Delsarte–Yudin bounds for 16 axes on ℝP³ with the frame potential (1 − r²)^(5/2)

N = 16 undirected axes in ℝ⁴ act as classical particles. Two at an angle θ have the distance r = sin θ. (As unit quaternions they are orientations of a rigid body, and θ is half the rotation angle.) The energy E sums (1 − r²)^(5/2) over all 120 pairs, and E₀ is its minimum. Particles may coincide.

Bounds are rounded outwards (lower ones down, upper ones up). Gaps and the slack on the trial come from the printed bounds.

With t = cos²θ, a pair has f(t) = t^(5/2). The zonal polynomials of ℝP³ are P₁ = (4t − 1)/3, P₂ = (16t² − 12t + 1)/5, P₃ = (64t³ − 80t² + 24t − 1)/7, P₄ = (256t⁴ − 448t³ + 240t² − 40t + 1)/9, P₅ = (1024t⁵ − 2304t⁴ + 1792t³ − 560t² + 60t − 1)/11, … By the addition theorem, each structure factor S_k = 1 + (1/8) Σ_pairs P_k(t) is a sum of squares. For h = Σ c_k P_k,
E = 128 c₀ − 8 h(1) + Σ_pairs (f − h) + 8 Σ_(k≥1) c_k S_k,
so E₀ ≥ 128 c₀ − 8 h(1) if h ≤ f and c₁, c₂, … ≥ 0. Numerically f = 0.0970 + 0.485 P₁ + 0.367 P₂ + 0.0554 P₃ − 0.00611 P₄ + 0.00161 P₅ − 0.000592 P₆ + … The negative P₄ term rules out h = f.

Linear programs find h, and interval arithmetic proves h ≤ f. The dual optimum (uncertified) gives a particle w partners at each contact point t, and its first negative S_k shows the least degree worth trying next.
degree | t (w) with w ≥ 0.01 | f(t) | lower bound | next S_k ≤ −0.002 (k ≤ 20) | seconds
1 | 0.2 (15) | 0.018 | 2.14 | S₂ = −1.3 | 0.03
2 | 0 (6), 0.333 (9) | 0, 0.064 | 4.618 | S₅ = −0.43 | 0.03
5 | 0.012 (6.5), 0.342 (8.5) | 2×10⁻⁵, 0.068 | 4.674 | – | 0.03

The best of 300 descents has, numerically, 3 kinds of site (8 + 4 + 4), with t from 0 to 0.503. Its S_k start 0.0016, 0.00092, 1.1, 1.7, 0.58, 0.93. Its verified energy gives 4.674 ≤ E₀ ≤ 4.843. Relative to the upper bound, the gap is 56% at degree 1, 4.6% at 2 and 3.5% at 5.

A short certificate is exactly
h = 0.08491 + 0.4087 P₁ + 0.2641 P₂ + 0.0167 P₅,
with h ≤ f proved on 13 subintervals. It has h(1) = 0.77441 against f(1) = 1, so E₀ ≥ 4.673. Its slack on the trial is 0.170. From unrounded values, the S_k supply 50.3% of that, including S₁ (3.1%) and S₅ (46.0%). The table shares out the rest, assigning the trial's pairs to the nearest local minimum of f − h.
t | P₁, P₂, P₅ | f | h | pairs | share of slack
0.012 | −0.317, 0.172, −0.033 | 0.00002 | 0.00001 | 56 | 7.5%
0.342 | 0.123, −0.247, −0.093 | 0.06840 | 0.06838 | 64 | 42.2%

The same h gives E₀ ≥ 0.042455N² − 0.387205N for every N.
N | lower | upper
14 | 2.900 | 3.010
15 | 3.744 | 3.868
16 | 4.673 | 4.843
17 | 5.687 | 5.857
18 | 6.785 | 6.893